The occupation of 2b₁ in PH₂⁺ from density matrices under an energy cap

PH₂⁺ lies in the yz plane, with z pointing from P along the bisector of its two equal bonds. It has P–H = 1.44 Å and ∠HPH = 92°. Ĥ is the Coulomb Hamiltonian of 6 electrons (10 more are frozen) in 6 orbitals: 4a₁² 2b₂² 5a₁² of Hartree–Fock (RHF) in cc-pVDZ, and the 3 virtual combinations closest to the STO-3G space. Its rounded integrals define a finite-basis problem, not the continuum one. Energies are in mEh, with totals counted from E(RHF) = −341.529 Eh. The Fock levels are 4a₁ −1135 (71% on P), 2b₂ −821 (53% on H), 5a₁ −727 (82% on P), 2b₁ −247 (100% on P), 3b₂ 70 (53% on P) and 6a₁ 160 (53% on H). Percentages are uncertified weights of orbitals on sets of like atoms and, below, of vectors in excitations i → a of the RHF determinant (only the largest are listed).

ψ is the lowest of 56 ¹A₁ states (in C₂v), and A is the occupation of 2b₁, the number of electrons in that orbital. Operators are projected on these states. Enclose ⟨A⟩ in ψ by semidefinite programs over the 135 elements of the one- and two-electron density matrices, given the electron number N, the spin S and an upper bound U on the energy. Bounds are rounded outwards. Widths are taken from the printed bounds; other table entries, intermediate steps and diagnostics use unrounded values.

The one-electron matrix of A has the rounded eigenvalues 0 (×5), 1. Filling the unrounded ones from either end with 3 pairs gives A₋ = 0 ≤ A ≤ A₊ = 2. Every state has ⟨O†O⟩ ≥ 0 for O ~ aa (D), a†a† (Q) and a†a (G), and ⟨O†O + OO†⟩ ≥ 0 for aaa (T1) and a†aa (T2). For O ~ a†a that keep its spin and spatial symmetry, the eigenstate ψ also obeys 4 Brillouin equations ⟨[Ĥ, O]⟩ = 0 (B) and, being the lowest, stability, ⟨[O†, [Ĥ, O]]⟩ ≥ 0 (St). So ⟨A⟩ lies between the extremes of A over all density matrices that pass these tests and have ⟨Ĥ⟩ ≤ U; no gap is needed. With U = −46.54, from full CI, verified dual solutions give these intervals, whose widths are in units of 0.0405, the distance from RHF's 0 to the uncertified true 0.0405:
conditions | largest block | seconds | energy ≥ | ⟨A⟩ | width
D and occupations ≤ 2 | 10 | 0.21 | −1111 | [A₋, A₊] | 49
DQ | 10 | 0.32 | −95 | [A₋, 0.71] | 18
DQG | 14 | 0.55 | −53.3 | [0.00, 0.17] | 4.2
DQG + B | 14 | 0.56 | −53.3 | [0.00, 0.17] | 4.2
DQG + T1 + T2 | 72 | 3.8 | −46.589 | [0.035, 0.047] | 0.30
DQG + T1 + T2 + B | 72 | 3.7 | −46.589 | [0.035, 0.047] | 0.30

B removes under 3% of the DQG width. It cannot raise the energy bound, since the relaxed set is closed under orbital rotations. T1 and T2 take the distance from that bound to U from 6.76 to 0.049, for which a square-root law predicts a width of 0.17×√(0.049/6.76) ≈ 0.014; it is 0.012. Keeping occupations between 0 and 2, DQG + B gives [0.00, 0.24] without D, [0.00, 0.34] without Q and [A₋, 0.71] without G.

On states of this N and S, with the squares O†O sorted by O's spin, the DQG certificates read, with rounded multipliers, A − 0.00 ⪰ 0.00186(U − Ĥ) + squares, whose mean in ψ includes 34% from singlet Q, 31% from singlet D and 19% from singlet G; and 0.17 − A ⪰ 0.0112(U − Ĥ) + squares, whose mean in ψ includes 29% from singlet G, 29% from singlet Q and 18% from singlet D. DQG's extreme one-electron density matrices (uncertified) differ most in:
element | of A | at the minimum | in ψ | at the maximum
2b₁ | 1 | 0.009 | 0.040 | 0.167
5a₁ | 0 | 1.978 | 1.957 | 1.839
4a₁–5a₁ | 0 | −0.006 | 0.009 | 0.031
4a₁ | 0 | 1.986 | 1.977 | 1.965
The minimum has a violated doublet T2 condition, led by a†(3b₂) a(6a₁) a(2b₂). The maximum has a violated doublet T2 condition, led by a†(2b₂) a(2b₂) a(2b₁).

Looser caps give these intervals, beside the extremes over genuine states under the same cap:
cap U | all ¹A₁ states (uncertified) | DQG | DQG + B | DQG + B + St
none | – | [A₋, A₊] | [A₋, A₊] | [A₋, A₊]
0 (RHF) | [0.00, 0.46] | [A₋, 0.57] | [A₋, 0.57] | [A₋, 0.57]
−45.1 (CISD) | [0.017, 0.077] | [0.00, 0.19] | [0.00, 0.19] | [0.00, 0.19]
−46.54 (full CI) | [0.0380, 0.0431] | [0.00, 0.17] | [0.00, 0.17] | [0.00, 0.17]